Two-sided bounds on the π ionization energies of nitrosoethylene

Nitrosoethylene, C₂H₃NO, is the planar all-trans zigzag CH₂–CH–N–O, numbered 1 to 4 in that order. Its chain bonds lie in the yz plane at ±30° to +y, with the even atoms towards +z, and all its angles are 120°. It has C1–C2 = 1.34, C2–N3 = 1.41, N3–O4 = 1.21 and C–H = 1.09 Å. Ĥ is the Coulomb Hamiltonian of 4 π electrons (26 more are frozen) in 4 orbitals: π₁² π₂² of Hartree–Fock (RHF) in cc-pVDZ, and the 2 virtual π combinations closest to the STO-3G space. Its rounded integrals define a finite-basis problem, not the continuum one. Energies are in eV, with totals counted from E(RHF) = −206.691 Eh. The Fock levels are π₁ −16.20 (46% on O4), π₂ −11.03, π₃ 3.41 (35% on N3) and π₄ 8.55 (42% on C2). Percentages are uncertified weights of orbitals on atoms and, below, of vectors in excitations i → a of the RHF determinant (only the largest are listed).

ψ is the lowest of 20 ¹A′ states (in Cs). Bound the vertical ionization energies I₁ ≤ I₂ ≤ …, counted within each symmetry, to ²A″ states of C₂H₃NO⁺ in the same orbitals, with trial spaces of up to n + 1 holes and n particles (1h, 2h1p, …) and sharp floors under higher levels. Bounds are rounded outwards. Widths are taken from the printed bounds; other table entries, intermediate steps and diagnostics use unrounded values.

As exceptions, the intervals for I + ε and comparisons between bounds come from the printed numbers. In the tables, the Ritz value θ₁ is an upper bound, and so is rounded up.

A converged Temple bound fixes ψ's energy at −1.8268. Counted from there, Ritz values θ_j are upper bounds on I_j. Let W be the Gram matrix of their residuals, with W₁₁ = σ₁². Let β_m be level m + 1, rounded down after an untimed diagonalization and proved by a Cholesky factorization, so that I_(m+1) ≥ β_m. If θ_m < β_m, the eigenvalues of the m×m matrix θ_j δ_jk − W_jk/√((β_m − θ_j)(β_m − θ_k)) are lower bounds on I₁ to I_m (Lehmann; Temple for m = 1).

²A″ has 20 states, beginning with 92% π₂ hole, 54% π₁ hole, 47% π₂² → π₃ and 42% π₂² → π₄, and β₁ = 14.97, β₂ = 18.78 and β₃ = 20.52. The bare π₂ hole has θ = 11.025 + 1.827, and 23% of its variance is from 2h1p terms; its largest part is 38% π₁² π₂ → π₃². At 2h1p, θ₁ = 12.367, θ₂ = 15.424, W₁₁ = 22.35, W₂₂ = 9.898 and |W₁₂| = 6.317. Temple gives I₁ ≥ 12.367 − 22.35/(14.97 − 12.367) ≈ 3.78. For m = 2 the diagonal is 12.367 − 22.35/6.413 = 8.88 and 15.424 − 9.898/3.356 = 12.47, and the coupling 6.317/√(6.413×3.356) = 1.36, so I₁ ≥ 8.42 and I₂ ≥ 12.93.
space | size | ms | θ₁ | σ₁ | I₁ ≥ (m = 1) | I₁ ≥ (m = 2) | I₁ ≥ (m = 3) | I₂ without β₁
1h | 2 | 0.8 | 12.86 | 5.36 | −0.73 | −16.51 | – | [8.01, 18.03]
2h1p | 10 | 0.8 | 12.37 | 4.73 | 3.78 | 8.42 | −1.46 | [12.93, 15.43]
3h2p | 18 | 1 | 11.3570 | 0.222 | 11.3433 | 11.3501 | 11.3495 | [14.86, 14.99]
At 2h1p, m = 2 is 2.2 times as tight as Temple.

The best bounds, including those from β, compare with Koopmans' theorem (ε is the Fock level, as rounded) as follows, for the distinct tabulated levels enclosed to within 2 eV:
state | largest part | I | width/I | Koopmans' −ε | I + ε
1 ²A″ | 92% π₂ hole | [11.3501, 11.3570] | 0.061% | 11.03 | [0.3201, 0.3270]
2 ²A″ | 54% π₁ hole | [14.97, 14.99] | 0.13% | 16.20 | [−1.23, −1.21]